Rydberg blockade on a 9-site patch of the square lattice, at detuning Δ = 6

9 atoms sit on a square grid of spacing 1 (dots are empty):
  1  2  3  .  .
  .  4  5  6  .
  .  .  7  8  9
A radius of 1.6 blockades 18 pairs: 1–2, 1–4, 2–3, 2–4, 2–5, 3–4, 3–5, 3–6, 4–5, 4–7, 5–6, 5–7, 5–8, 6–7, 6–8, 6–9, 7–8, 8–9. No such pair may be doubly excited. In units of half the Rabi frequency, H = −Σ σˣᵢ − Δk on the allowed configurations, where k counts excited atoms and Δ = 6. Bound the lowest energy E₀.

Bounds, including those on Hψ/ψ, ⟨k⟩ and the cliques' levels, are rounded outwards (lower ones down, upper ones up). Widths come from the printed bounds.

Keeping the blockade only inside the cliques {1}, {2,3,4,5}, {6,7,8}, {9} enlarges the space, which can only lower the energy. Each clique is then a superatom whose drive grows as √size, with lowest level −(6 + √(36 + 4×4))/2 > −6.606, −(6 + √(36 + 4×3))/2 > −6.465 and −(6 + √(36 + 4×1))/2 > −6.163, so E₀ ≥ −6.606 − 6.465 − 2×6.163 = −25.397.

Off-diagonal elements are ≤ 0, so E₀ ≥ min Hψ/ψ for any ψ > 0 (Barta). The N(k) configurations with k excitations leave at most F(k) atoms free to be excited. Take ψ = 2.8ᵏ. Then Hψ/ψ (last column) is lowest for an excited set that leaves the most free:
k | N | such a set | its free atoms | F | −k/2.8 − 6k − 2.8F ≥
0 | 1 | {} | {1…9} | 9 | −25.2
1 | 9 | {1} | {3,5…9} | 6 | −23.16
2 | 18 | {1,3} | {7,8,9} | 3 | −21.12
3 | 7 | {1,3,7} | {9} | 1 | −21.88
4 | 1 | {1,3,7,9} | {} | 0 | −25.43
So this ψ gives E₀ ≥ −25.43. From above, ψ = 10.6ᵏ weights the rows by N×112.36ᵏ, mostly k = 3 (5.9%) and k = 4 (94.0%). The unrounded weights give ⟨k⟩ ≥ 3.938, so E₀ ≤ −(6 + 2/10.6)⟨k⟩ ≤ −24.37.

Now let ψ be any function of k. Barta gives E₀ ≥ −24.68 if every ratio r(k) = ψ(k+1)/ψ(k) has F(k)r(k) ≤ 24.68 − 6k − k/r(k−1). Rounding each down:
  r(0) = 24.68/9 → 2.742
  r(1) = (24.68 − 6 − 1/2.742)/6 → 3.052
  r(2) = (24.68 − 12 − 2/3.052)/3 → 4.008
  r(3) = (24.68 − 18 − 3/4.008)/1 → 5.931
and finally 24.68 − 24 − 4/5.931 ≈ 0.0056 ≥ 0. This is a tridiagonal eigenproblem with squared off-diagonals (k+1)F(k) = 9, 12, 9, 4. Rayleigh's upper bound replaces F(k) by its mean (k+1)N(k+1)/N(k), giving 9, 2²×18/9 ≈ 8.00, 3²×7/18 ≈ 3.50, 4²×1/7 ≈ 2.29.

Or each excited atom brings its own factor:
atoms | neighbours | factor | true occupation ≈
1, 9 | 1: {2,4} | 5.97 | 0.97
2, 8 | 2: {1,3,4,5} | 0.16 | <0.0001
3, 7 | 3: {2,4,5,6} | 5.97 | 0.97
4, 6 | 4: {1,2,3,5,7} | 0.16 | <0.0001
5 | 5: {2,3,4,6,7,8} | 0.16 | <0.0001
Of the 36 configurations, none is worse than the first of these three:
  none excited, all free: −4×5.97 − 5×0.16 ≥ −24.680
  {1,3,7,9} excited, none free: −24 − 4/5.97 ≥ −24.671
  {1,3,8} excited, none free: −18 − 2/5.97 − 1/0.16 ≥ −24.586
So E₀ ≥ −24.680, against −25.43 with one factor.

Barta's and Rayleigh's bounds, each optimized separately, with parameters counted after symmetry and widths relative to the 0.64943 that driving provably gains below −24:
  ψ(k), from the two tridiagonal eigenvalues (4 parameters): [−24.6750, −24.3757], 46%
  a factor per excited atom (5 parameters): [−24.6700, −24.6494], 3.2%
  × a function of k (8 parameters): [−24.64976, −24.64942], 0.052%
  × a factor per free atom (12 parameters): [−24.649443, −24.649430], 0.0020%
  × pair factors at distance 2 in the blockade graph (17 parameters): [−24.649432, −24.649430], <0.001%
  eigenvector (all 36 configurations): [−24.649431, −24.649430]

Eigenvectors also give E₀ ≥ −23.6762 at Δ = 5.75 and −25.6247 at 6.25. By concavity in Δ, the ground state's ⟨k⟩ lies between 4(24.64943 − 23.6762) = 3.89292 and 4(25.6247 − 24.64943) = 3.90108. So a measurement finds the one maximum independent set with probability ≥ ⟨k⟩ − 3 ≥ 0.89292 (numerically 0.90).